Moment hierarchy for the spin-1/2 Heisenberg model on the rhombus-decorated CdSO₄ net, J = (0.6, 1)

Spins 1/2 sit on the infinite CdSO₄ net with every bond replaced by two paths of two bonds. Its 3D cell has ten sites (A1, A2, B1 to B4, C1 to C4), and B1(−1,0,0) is B1 shifted by (−1,0,0) cells. Each cell's 16 bonds form two symmetry classes:
class 1, J₁ = 0.6: A1–B1, A1–B1(−1,0,0), A1–B4, A1–B4(1,0,0), A2–B2, A2–B2(0,−1,0), A2–B3, A2–B3(0,−1,0) (making one-dimensional strands)
class 2, J₂ = 1: A1–C1, A1–C2, A1–C3, A1–C4(0,0,1), A2–C1, A2–C2, A2–C3(0,0,−1), A2–C4 (making one-dimensional strands)
H = Σ J Sᵢ·Sⱼ counts each bond once, with ħ = 1. Bound the ground-state energy per site, e.

Bounds and proved ranges are rounded outwards (lower ends down, upper ends up), and a tiny safety margin can shift even round values. Gaps and percentages come from the printed numbers.

Let c₁, c₂ be the means of ⟨S·S⟩ over each class. Then e = 0.48 c₁ + 0.8 c₂. Squares give a first bound. Their four-spin terms cancel by S×S = iS, and an unbonded pair is given its extreme S·S.
Let S be A1's spin, and L₁ the sum over B1, B1(−1,0,0), B4, B4(1,0,0) and L₂ the sum over C1, C2, C3, C4(0,0,1). For U = −3.99 S − 0.28 L₁ − 0.5 L₂ + iS×(0.56 L₁ + L₂) and V = 1.99 + S·(0.56 L₁ + L₂),
  0 ≤ U†·U + V² = 15.900175 + 8.3048 S·L₁ + 13.95 S·L₂ + 0.3136 L₁² + 1.12 L₁·L₂ + L₂².
On average S·L₁ = 4c₁, S·L₂ = 4c₂, L₁² ≤ 6, L₁·L₂ ≤ 4 and L₂² ≤ 6, so 33.2192 c₁ + 55.8 c₂ ≥ −28.261775.
Multiplying by 0.01434 gives e ≥ −0.40528 + R, with the remainder R = 0.00364 c₁ − 0.00018 c₂ (rounded away from zero). Since c₁ ≥ −3/4 and c₂ ≤ 1/4, R ≥ −0.00278. So e ≥ −0.4081.

Any state bounds e from above. These repeat a unit along the given cell vectors, perhaps with commuting or disjoint gates on top, so that interval arithmetic can evaluate them on the infinite lattice.
optimized unit | repeated by | e ≤
ten unentangled spins | (1,0,0) (0,1,0) (0,0,1) | −0.32 + 10⁻⁶
ten spins with 16 commuting gates exp(−iθSᶻSᶻ), one a bond, in local axes | (1,0,0) (0,1,0) (0,0,1) | −0.3938
two 10-site clusters | (1,0,0) (0,2,0) (0,0,1) | −0.3746
one 10-site cluster joined by two 4-site gates | (1,0,0) (0,1,0) (0,0,1) | −0.3955

The matrix ⟨P†Q⟩ over any list of operators is positive semidefinite in every state. A ground state averaged over symmetries keeps its energy, so entries can be equated under translations and 32 point operations, and many vanish or coincide by spin symmetries and time reversal. Optimizing over the remaining entries, or moments, is a semidefinite program, whose dual certificate is verified in interval arithmetic. Lists are centred on A1, B1 and C1, with 1 included, and reach is the sum of an operator's sites' distances from the centre, in bonds. For example, with A1, B1, C1 as sites 0 to 2, the matrix's real part, summed over components, includes
P \ Q | S₀ | S₁ | S₂ | iS₀×S₁ | iS₀×S₂
S₀ | 3/4 | c₁ | c₂ | −c₁ | −c₂
S₁ | c₁ | 3/4 | ⟨S₁·S₂⟩ | c₁ | 0
S₂ | c₂ | ⟨S₁·S₂⟩ | 3/4 | 0 | c₂
iS₀×S₁ | −c₁ | c₁ | 0 | 3/8 − (1/2)c₁ | (1/2)⟨S₁·S₂⟩
iS₀×S₂ | −c₂ | 0 | c₂ | (1/2)⟨S₁·S₂⟩ | 3/8 − (1/2)c₂

rung | operators added (how many at each centre) | moments | e ≥ | relative gap to −0.3955 | uncertified c₁, c₂ | seconds
1 | Sᵢ to reach 1 (9+3+3) | 12 | −0.9601 | 143% | −0.75, −0.75 | <0.1
2 | Sᵢ to reach 4 (49+58+58) | 160 | −0.9601 | 143% | −0.75, −0.75 | 0.1
3 | Sᵢ·Sⱼ on bonds to reach 5 (40+28+28) | 250 | −0.5986 | 51% | −0.45, −0.48 | 0.2
4 | Sᵢ×Sⱼ on bonds to reach 5 (40+28+28) | 428 | −0.4448 | 12% | −0.32, −0.36 | 0.5
5 | rank-2 SᵢSⱼ on bonds to reach 5 (40+28+28) | 428 | −0.4448 | 12% | −0.32, −0.36 | 0.5
6 | products of spins two steps apart to reach 2 (96+42+42) | 961 | −0.4011 | 1.4% | −0.28, −0.34 | 2
7 | three-spin products to reach 2 (112+4+4) | 1263 | −0.4003 | 1.2% | −0.28, −0.33 | 3
8 | three-spin products to reach 5 (160+232+232) | 4243 | −0.3997 | 1.1% | −0.28, −0.33 | 35
Rank 2 is the symmetric traceless part of the tensor product, and pairs two steps apart get all three products. Three-spin products live on connected triples, as Sᵢ(Sⱼ·Sₖ) and Sᵢ·(Sⱼ×Sₖ). The levels of an eight-arm star require 4c₁ + 4c₂ ≥ −2.5, but rungs 1, 2, 3, 4 and 5 have −6.00, −6.00, −3.72, −2.72 and −2.72. Rung 6 has −2.48.

Starting from rung 7's −0.4003, each group of operators is either dropped or extended by one shell, and the extensions' gains were used to choose rung 8:
operators | e ≥ if dropped | next reach (how many) | moments | e ≥ if extended
Sᵢ | −0.4021 | 5 (121+76+76) | 2009 | −0.4003
Sᵢ·Sⱼ on bonds | −0.4004 | 7 (64+64+64) | 1526 | −0.4003
Sᵢ×Sⱼ on bonds | −0.4042 | 7 (64+64+64) | 1783 | −0.4002
rank-2 SᵢSⱼ on bonds | −0.4003 | 7 (64+64+64) | 2046 | −0.4003
products of spins two steps apart | −0.4012 | 4 (240+186+186) | 2580 | −0.4001
three-spin products | −0.4011 | 3 (144+60+60) | 1581 | −0.3998
Dropping Sᵢ×Sⱼ on bonds costs most, 0.0039 or 81% of that rung's gap. Of the extensions that were run, that of three-spin products gains most, 0.0005 or 10% of that rung's gap. Adding Sᵢ·Sⱼ on bonds gained 0.3615 at first, but only 0.0001 of that is lost by dropping them now.

Rung 8 raises the −0.4081 worked out above to −0.3997, with a separate certificate that isn't printed. So −0.3997 ≤ e ≤ −0.3955, which is 0.0755 to 0.0797 below the unentangled state's −0.32. Quantum Monte Carlo on 1440 sites at temperature 1/40 gives an uncertified −0.3983 ± 0.0001, 33% of the way from the lower bound to the upper. Minimizing and maximizing a mean under rung 7 and e ≤ −0.3955 bounds it too.
symmetry-averaged mean | rung 8, uncertified | best trial state | proved range
c₁ | −0.276 | −0.267 | −0.310 to −0.235
c₂ | −0.334 | −0.334 | −0.354 to −0.308
S·S on A1–A2 (2 steps) | 0.198 | not run | 0.144 to 0.232
S·S on A1–A1(1,0,0) (2 steps) | 0.171 | not run | 0.092 to 0.218
S·S on A1–B2 (3 steps) | −0.200 | not run | −0.246 to −0.145
S·S on A1–C1(1,0,0) (3 steps) | −0.187 | not run | −0.239 to −0.112
S·S on A1–A2(1,0,0) (4 steps) | 0.159 | not run | not run

At other values of J₁, rung 7 and a state with commuting gates, its repeating unit and angles chosen afresh for each row, give these bounds, beside the rung's uncertified means:
J₁ | e ≥ | e ≤ | relative gap | c₁ | c₂ | S·S on A1–A2
0 | −0.2943 | −0.2771 | 6.2% | 0.00 | −0.37 | 0.19
0.2 | −0.3219 | −0.3110 | 3.5% | −0.20 | −0.36 | 0.20
0.4 | −0.3583 | −0.3504 | 2.3% | −0.25 | −0.35 | 0.20
0.8 | −0.4461 | −0.4398 | 1.4% | −0.30 | −0.32 | 0.19
1 | −0.4945 | −0.4878 | 1.4% | −0.31 | −0.31 | 0.19
1.4 | −0.5965 | −0.5877 | 1.5% | −0.33 | −0.29 | 0.18